Spin conditions in density-matrix bounds: the 1-methylallyl radical (CH₃CHCHCH₂) with its H1–C1–C2–C3 dihedral at 125°, (5e, 5o)

The model geometry is Cs, with these bond lengths in Å: C1–C2 1.37; C2–C3 1.38; C3–C4 1.48; C1–H1 1.07; C1–H2 1.08; C2–H3 1.08; C3–H4 1.08; C4–H5, C4–H7 1.09; C4–H6 1.09. Angles: C3–C2–C1 125°, C4–C3–C2 124°, H3–C2–C1 118°, H1–C1–C2 122°, H2–C1–C2 121°, H4–C3–C2 119°, H6–C4–C3 111°, H5–C4–C3 111°. Dihedrals: H5–C4–C3–C2 −121°, C4–C3–C2–C1 180°, C3–C2–C1–H1 180°, H2–C1–C2–C3 0°, H4–C3–C2–C1 0°, H6–C4–C3–C2 0°, H3–C2–C1–H1 0°. From there the two halves turn rigidly about C1–C2, until the dihedral H1–C1–C2–C3 is 125°. H is the Coulomb Hamiltonian of 5 electrons in the 5 natural orbitals of a doublet CASSCF/6-31G solution, with 13 inner orbitals kept full. This finite model is defined by its integrals in double precision, and its lower bounds say nothing about the continuum.

Orbitals (main atomic weights):
1: σ(C1–C2); C1 2p 37%, C2 2p 36%
2: π(C2–C3); C2 2p 50%, C3 2p 40%
3: on C1; C1 2p 80%, C3 2p 16%
4: π*(C2–C3); C2 2p 48%, C3 2p 41%
5: σ*(C1–C2); C2 2p 27%, C1 2p 26%, C1 2s 23%

The determinant Φ with occupations |22100⟩ and unpaired spins up lies at −155.4051 hartree. E is H's lowest doublet eigenvalue, in millihartree (mEh) from there, and −E will be called the correlation energy. How much does each way of imposing the spin tighten the lower bound, and can the bounds order the doublet and the quartet of this H?

Energy bounds are rounded outwards (lower ones down, upper ones up). The gaps and percentages that follow come from the printed numbers.

⟨H⟩ is linear in the one- and two-electron density matrices (the moments), so its minimum under conditions that every state obeys is a lower bound, here certified in interval arithmetic. The minimizing moments are called the optimum. With annihilators a, occupations n = a†a and their total N, ⟨B†B⟩ ≥ 0 for any linear combination B of monomials aa (D), a†a† (Q) or a†a (G). For aaa (T1) or a†aa (T2), the three-electron terms cancel in ⟨B†B + BB†⟩ ≥ 0. T2′ is ⟨B†B + CC†⟩ ≥ 0, where C is of type a†aa and B adds single annihilators to it.

Full CI (75 doublet functions) gives a state Ψ with the leading weights |22100⟩ 0.924, |20120⟩ 0.031, |21110⟩ 0.028, |02102⟩ 0.0042, |20210⟩ 0.0033, |21020⟩ 0.0031 and occupations 1.986, 1.895, 1.000, 0.105, 0.014. Ψ proves E ≤ −55.329 and is numerically exact, so a lower bound's gap to that is its own slack. The lowest quartet (led by |21110⟩ 0.992, |01112⟩ 0.0048) is at most 138.905 and the lowest sextet (led by |11111⟩ 1.00) is at most 1029.0.

With only ⟨X(N − 5)⟩ = 0, for X = 1 or a†a, every spin is admitted. ⟨X(S_z − 1/2)⟩ = 0 admits every S ≥ 1/2. ⟨S²⟩ = 3/4 can also be put on spin-averaged moments. One can also fix ⟨S²⟩ together with any S_z of the doublet. In the top component, S_z = 1/2, which is Ψ's and has 3 ↑ and 2 ↓ electrons, ⟨S₋S₊⟩ = 3/4 − 1/2×3/2 = 0, so ⟨XS₊⟩ = 0 as well.

Lower bounds on E, with gaps over the correlation energy:
imposed | moments | DQG | DQG+T1 | DQG+T1+T2′ | seconds | ⟨S²⟩ at DQG
no spin | 190 | −63.82 (15%) | −56.765 (2.6%) | −55.448 (0.22%) | 0.08/0.1/0.5 | 0.58
S², averaged | 190 | −62.65 (13%) | −56.311 (1.8%) | −55.445 (0.21%) | 0.07/0.1/0.5 | 0.75
S_z = 1/2 alone | 465 | −57.67 (4.2%) | −55.507 (0.32%) | −55.356 (0.049%) | 0.3/0.4/2.1 | 0.75
S², S_z = 1/2, S₊ | 465 | −57.61 (4.1%) | −55.502 (0.31%) | −55.353 (0.043%) | 0.2/0.4/2.6 | 0.75

The top component closes 69% of the averaged DQG gap.

Even in the top component, the DQG optimum violates T1, for example on orbitals 1 [σ(C1–C2)], 3 [on C1] and 5 [σ*(C1–C2)]. Take B₁ = a₅↓a₅↑a₃↑ and B₂ = a₅↑a₃↓a₁↑ (braces are anticommutators).
rounded mean of | Ψ | DQG
{B₁†, B₁} = n₃↑n₅↑n₅↓ + (1−n₃↑)(1−n₅↑)(1−n₅↓) = 1 − n₃↑ − n₅↑ − n₅↓ + n₃↑n₅↑ + n₃↑n₅↓ + n₅↑n₅↓ | 0.0268 | 0.0277
{B₂†, B₂} = n₁↑n₃↓n₅↑ + (1−n₁↑)(1−n₃↓)(1−n₅↑) | 0.0013 | 0.0006
{B₁†, B₂} = −[n₅↑ + (1−n₅↑)]a†₃↑a†₅↓a₃↓a₁↑ = −a†₃↑a†₅↓a₃↓a₁↑ | −0.0046 | −0.0058
In the last column the cross term's size exceeds the Cauchy–Schwarz limit √(0.0277×0.0006) = 0.0041. For B = B₁ + 4B₂, ⟨B†B + BB†⟩ = 0.0277 + 16×0.0006 − 8×0.0058 = −0.0091, against 0.0108 in Ψ. Alone, this 2×2 block gives E ≥ −57.58, closing 1.3% of the gap.

There too, the DQG optimum violates T2, for example on orbitals 1 [σ(C1–C2)], 3 [on C1] and 5 [σ*(C1–C2)]. Take B₁ = a†₃↓a₅↑a₃↑ and B₂ = a†₅↓a₅↑a₁↑.
rounded mean of | Ψ | DQG
{B₁†, B₁} = n₃↑(1−n₃↓)n₅↑ + (1−n₃↑)n₃↓(1−n₅↑) = n₃↓ − n₃↑n₃↓ + n₃↑n₅↑ − n₃↓n₅↑ | 0.0248 | 0.0253
{B₂†, B₂} = n₁↑n₅↑(1−n₅↓) + (1−n₁↑)(1−n₅↑)n₅↓ | 0.0015 | 0.0003
{B₁†, B₂} = −[n₅↑ + (1−n₅↑)]a†₃↑a†₅↓a₃↓a₁↑ = −a†₃↑a†₅↓a₃↓a₁↑ | −0.0046 | −0.0058
In the last column the cross term's size exceeds the Cauchy–Schwarz limit √(0.0253×0.0003) = 0.0028. For B = B₁ + 3B₂, ⟨B†B + BB†⟩ = 0.0253 + 9×0.0003 − 6×0.0058 = −0.0068, against 0.0107 in Ψ. Alone, this 2×2 block gives E ≥ −57.51, closing 4.4% of the gap.

With averaged moments, the DQG optimum violates T1, for example on orbitals 2 [π(C2–C3)], 3 [on C1] and 4 [π*(C2–C3)]. Take B₁ = a₄↓a₄↑a₃↑, B₂ = a₃↑a₂↓a₂↑ and B₃ = a₄↑a₃↓a₂↑.
rounded mean of | averaged Ψ | DQG
{B₁†, B₁} = n₃↑n₄↑n₄↓ + (1−n₃↑)(1−n₄↑)(1−n₄↓) = 1 − n₃↑ − n₄↑ − n₄↓ + n₃↑n₄↑ + n₃↑n₄↓ + n₄↑n₄↓ | 0.480 | 0.487
{B₂†, B₂} = n₂↑n₂↓n₃↑ + (1−n₂↑)(1−n₂↓)(1−n₃↑) | 0.480 | 0.485
{B₃†, B₃} = n₂↑n₃↓n₄↑ + (1−n₂↑)(1−n₃↓)(1−n₄↑) | 0.019 | 0.015
{B₁†, B₂} = [n₃↑ + (1−n₃↑)]a†₄↑a†₄↓a₂↓a₂↑ = a†₄↑a†₄↓a₂↓a₂↑ | −0.171 | −0.184
{B₁†, B₃} = −[n₄↑ + (1−n₄↑)]a†₃↑a†₄↓a₃↓a₂↑ = −a†₃↑a†₄↓a₃↓a₂↑ | 0.079 | 0.085
{B₂†, B₃} = [n₂↑ + (1−n₂↑)]a†₂↓a†₃↑a₄↑a₃↓ = a†₂↓a†₃↑a₄↑a₃↓ | −0.079 | −0.085
For B = B₁ − B₂ − 6B₃, the last column gives ⟨B†B + BB†⟩ = 0.487 + 0.485 + 36×0.015 + 2×0.184 − 12×0.085 − 12×0.085 = −0.160, against 0.090 in the averaged Ψ.

The quartet is bounded with averaged moments and ⟨S²⟩ = 15/4. With the top component's bounds and the two trial energies, that encloses its height above the doublet.
conditions | quartet ≥ | at least | at most
DQG | 134.14 | 134.14 − (−55.329) = 189.469 | 138.905 − (−57.61) = 196.515
DQG+T1 | 138.545 | 138.545 − (−55.329) = 193.874 | 138.905 − (−55.502) = 194.407
DQG+T1+T2′ | 138.838 | 138.838 − (−55.329) = 194.167 | 138.905 − (−55.353) = 194.258
DQG proves that the doublet is the lower of the two in these orbitals, and the last rung pins the splitting to a width of 0.091, or 0.047% of the trial energies' difference.